Quantum Max Cut on a graph with 7 vertices and 9 edges

On 7 qubits, hᵢⱼ = (1 − SWAPᵢⱼ)/2 projects on a singlet. Bound the top eigenvalue λ of Σ hᵢⱼ over the 9 edges 1–2, 2–3, 2–5, 2–6, 3–4, 3–7, 4–5, 5–6, 6–7.

Bounds are rounded outwards (lower ones down, upper ones up). Percentages come from the printed bounds, and the share of λ that the matching achieves is rounded down.

Any state's score bounds λ from below. A maximum cut, {1,3,5,6} | {2,4,7}, misses 5–6, and scores 8/2 as a product state. Singlets on the matching 2–6, 3–7, 4–5 leave 1/4 on the other edges, and score 3 + 6/4 = 4.5.

From above, a star of d edges has Σh ≤ (d+1)/2, so the positive parts of 2⟨h⟩ − 1 form a fractional matching. Its dual, yᵢ + yⱼ ≥ 1 with y = 1 on {2} and 1/2 on {3…7} (0 elsewhere), gives λ ≤ (9 + 3.5)/2 = 6.25.

Squares of Hermitian operators are nonnegative, and expand by h² = h and {hᵢⱼ, hᵢₖ} = (hᵢⱼ + hᵢₖ − hⱼₖ)/2. Images are under (4 7)(5 6).
  (3 − 2h₁₂ − (h₂₃ + h₂₅ + h₂₆))² = 9 − 5h₁₂ − 3(h₂₃ + h₂₅ + h₂₆) − (h₁₃ + h₁₅ + h₁₆) − 0.5(h₃₅ + h₃₆ + h₅₆), weight 16
  (5 − 2h₂₃ − 3(h₃₄ + h₃₇))² = 25 − 10h₂₃ − 13.5(h₃₄ + h₃₇) − 3(h₂₄ + h₂₇) − 4.5h₄₇, weight 3
  (3 − 2(h₃₄ + h₄₅))² = 9 − 6(h₃₄ + h₄₅) − 2h₃₅, weight 6, 2 images
  (6 − 2h₂₅ − 4h₄₅ − 3h₅₆)² = 36 − 13h₂₅ − 22h₄₅ − 18h₅₆ − 4h₂₄ − 3h₂₆ − 6h₄₆, weight 2, 2 images
The weighted sum is ≥ 0, with constant 16×9 + 3×25 + 2×6×9 + 2×2×36 = 471. Dropping non-edges, each coefficient of −h should reach 80:
  1–2: 16×5 = 80
  2–3: 16×3 + 3×10 = 78, short by 2
  2–5, 2–6: 16×3 + 2×13 + 2×3 = 80
  3–4, 3–7: 3×13.5 + 6×6 = 76.5, short by 3.5 each
  4–5, 6–7: 6×6 + 2×22 = 80
  5–6: 16×0.5 + 2×2×18 = 80
Since h ≤ 1, λ ≤ (471 + 9)/80 = 6.

Diagonalization certifies 5.43701 ≤ λ ≤ 5.43702. Measured from the lower end, the stars are 15% off and these squares 10%. At level k of a hierarchy, a semidefinite program finds the best sum of squares of degree-k polynomials in Paulis or swaps:
  Pauli level 1 (13 moments): λ ≤ 7.5880, 40% off
  swap level 1 (70 moments): λ ≤ 5.4712, 0.63% off
  Pauli level 2 (70 moments): λ ≤ 5.4477, 0.20% off
  swap level 2 (127 moments, 0.6 s): λ ≤ 5.43702, <0.001% off

Uncertified ⟨h⟩ at swap level 1 (in brackets, the top eigenstate), for one edge of each symmetry class: 0.67 (0.63) on 1–2, 0.61 (0.65) on 2–3, 0.53 (0.54) on 2–5, 0.60 (0.58) on 3–4, 0.82 (0.86) on 4–5, 0.30 (0.19) on 5–6. The relaxation puts 7.547 on the 21 pairs within {1…7}, where a total spin ≥ 1/2 allows (7 − 1)(7 + 3)/8 = 7.5. That constraint alone gives 5.4657, closing 16% of the gap. Summed before rounding, the relaxation puts 3.134 on 3–4, 3–7, 4–5, 5–6, 6–7, whose top eigenvalue is ≈ 3.118. That constraint alone gives 5.4704, closing 2% of the gap.

Total spin 7/2 scores 0. For each lower total spin S, the top eigenvalue, and its bound from swap level 1 with ⟨hS²⟩ = S(S+1)⟨h⟩ imposed:
  S = 5/2, irrep [6,1], dimension 7 − 1 = 6: x/2 ≈ 2.773, where x⁴ − 12x³ + 48x² − 74x + 35 = 0; bound 2.773
  S = 3/2, irrep [5,2], dimension 21 − 7 = 14: 4.414; bound 4.494
  S = 1/2, irrep [4,3], dimension 35 − 21 = 14: 5.437; bound 5.462
Only S = 1/2 has a bound reaching λ.

By the printed squares alone, the matching achieves 4.5/6 ≥ 75.0% of λ. With an integral matching the star formula would read (9 + 3)/2 = 6, and the squares prove that too.